Bounds on the magnetization of the ionic Hubbard model on the sawtooth chain at n = 5/4

Spin-½ electrons move on an infinite one-dimensional lattice with sites A and B in each cell. Each cell's bonds, with the far end's cell offset in brackets, are of two types:
  α (base): A–A(1), with t = 1
  β (teeth): A–B, B–A(1), with t = 1.5
Coordination numbers are 4 for A, and 2 for B.

  H = −Σ_bonds t T_ij + Σ_sites [U d_i + ε n_i],

with T_ij = Σ_σ (c†_iσ c_jσ + h.c.), n_i = n_i↑ + n_i↓ and d_i = n_i↑ n_i↓. Here U = 5; ε = 1 on A; ε = −1 on B. There are n = 5/4 electrons per site, or 5/2 per cell. Let m be twice the total Sᶻ per site, and e(m) the lowest energy per site at that m. How large can m be in a ground state, with and without a field term −b m?

Bounds are rounded outwards (lower ones down, upper ones up), and the lines' intercepts down; a tiny safety margin can shift even round values. Percentages come from the printed numbers, and the percentage of saturation is rounded up.

Lower bounds come from Anderson's argument. In a symmetry-averaged state equivalent terms have equal means, so one cell of H − μ Σ n_i − 2bSᶻ has the same mean as any cluster operator h with the same total coefficient for each type of term. That mean is at least the lowest level of h over all particle numbers. The coefficients are optimized on the sites A0 B0 A1 B1, and then on A0 B0 A1 B1 A2 B2 A3, there with T_ij and S_i·S_j allowed on further pairs (S_i the spin at i), in 3 s a point. Sites are named by position, so B1 is site B of cell 1. Upper bounds are from matrix-product states of bond dimension up to 56. The gap between the two is given relative to the energy 1.0353 that the lowest trial state gains over uncorrelated sites, filled at random so as to minimize just the on-site terms. These have energy 1.0000.

At m = 1/12, with sites numbered from 1 as listed, the coefficients on four sites, at μ = 4.69 and b = 0, round to
  h = −T_13 − 1.5 T_12 − 1.5 T_23 + 2.5 d_1 + 2.5 d_3 + 5 d_2 − 1.84 n_1 − 1.85 n_3 − 5.69 n_2.
With 0, 1, 2, … electrons the lowest levels are about 0.00, −6.82, −11.56, −12.025, −12.026, −12.026, −12.026, −10.42, −8.76. The proved minimum gives e ≥ [−12.0259 + 4.69 × 2.5]/2 ≥ −0.1505. A separate certificate, not shown, has less rounded coefficients, and its own minimum over all particle numbers gives −0.1502.

At m = 7/12, the coefficients on four sites, at μ = 4.3 and b = 1.19, round to
  h = −T_13 − 0.9 T_12 − 1.05 T_23 − 1.05 T_34 + 1.36 d_1 + 3.64 d_3 + 3.36 d_2 + 1.64 d_4 − 0.86 n_1 − 2.44 n_3 − 2.96 n_2 − 2.34 n_4 − 0.88 Sᶻ_1 − 1.5 Sᶻ_3 − 0.42 Sᶻ_2 − 1.96 Sᶻ_4.
The levels are about 0.00, −5.07, −8.47, −11.38, −12.047, −12.063, −11.91, −10.22, −7.20. The proved minimum gives e ≥ [−12.0628 + 4.3 × 2.5 + 1.19 × 7/6]/2 ≥ 0.0377. A separate certificate with less rounded coefficients gives 0.0381.

The table's other lower bounds, including all those on 7 sites, come from separate certificates that are not shown. Unless stated otherwise, what follows uses the better lower bound in each row. Full polarization is m = 3/4. Each certificate holds at every m, as a line of slope b below e(m).
m | lower bound, 4 sites | lower bound, 7 sites | upper bound | gap | the better bound's line
0 | −0.1502 | −0.0487 | −0.0353 | 1.3% | −0.0487
1/12 | −0.1502 | −0.0484 | −0.0346 | 1.3% | −0.0498 + 0.016m
1/4 | −0.1502 | −0.0448 | −0.0308 | 1.4% | −0.0558 + 0.044m
5/12 | −0.1202 | 0.0229 | 0.0952 | 7.0% | −0.3513 + 0.898m
1/2 | −0.0541 | 0.0999 | 0.1594 | 5.7% | −0.3726 + 0.945m
7/12 | 0.0381 | 0.1807 | 0.2309 | 4.8% | −0.4038 + 1.002m
3/4 | 0.2499 | 0.3764 | 0.4040 | 2.7% | –
At full polarization any large enough b will do, so no line is listed.

Without a field, no line may lie above a trial energy at the ground state's m. Here the state with m = 0 reaches −0.0353, so m ≤ (−0.0353 + 0.3513)/0.898 ≤ 0.36. That is 48% of saturation at most. By convexity and spin reversal e(0) is the minimum, so full polarization costs at least 0.3764 + 0.0353 = 0.4117 and at most 0.4040 + 0.0487 = 0.4527 per site. To beat the state with m = 7/12, saturation needs b ≥ (0.3764 − 0.2309)/(1/6) ≥ 0.873.

In a field, m minimizes e − bm. A line a + sm and a trial value Φ of e − bm then require a + (s − b)m ≤ Φ.
  At b = 0.2 the state with m = 1/4 reaches −0.0808, so m ≥ (−0.0808 + 0.0498)/(0.016 − 0.2) ≥ 0.16 and m ≤ (−0.0808 + 0.3513)/(0.898 − 0.2) ≤ 0.39.
  At b = 0.4 the state with m = 1/4 reaches −0.1308, so m ≥ (−0.1308 + 0.0498)/(0.016 − 0.4) ≥ 0.21 and m ≤ (−0.1308 + 0.3513)/(0.898 − 0.4) ≤ 0.45.
  At b = 0.6 the state with m = 1/4 reaches −0.1808, so m ≥ (−0.1808 + 0.0558)/(0.044 − 0.6) ≥ 0.22 and m ≤ (−0.1808 + 0.4038)/(1.002 − 0.6) ≤ 0.56.
  At b = 0.8 the state with m = 1/2 reaches −0.2406, so m ≥ (−0.2406 + 0.0558)/(0.044 − 0.8) ≥ 0.24.

Convexity also brackets the field that holds a given m between chords (lower limits under 0.01 are left out):
  m = 1/12: b ≤ (−0.0308 + 0.0484)/(1/6) ≤ 0.11
  m = 1/4: b ≤ (0.1594 + 0.0448)/0.25 ≤ 0.82
  m = 5/12: b ≥ (0.0229 + 0.0308)/(1/6) ≥ 0.32 and b ≤ (0.4040 − 0.0229)/(1/3) ≤ 1.15
  m = 1/2: b ≥ (0.0999 + 0.0308)/0.25 ≥ 0.52 and b ≤ (0.4040 − 0.0999)/0.25 ≤ 1.22
  m = 7/12: b ≥ (0.1807 + 0.0308)/(1/3) ≥ 0.63 and b ≤ (0.4040 − 0.1807)/(1/6) ≤ 1.34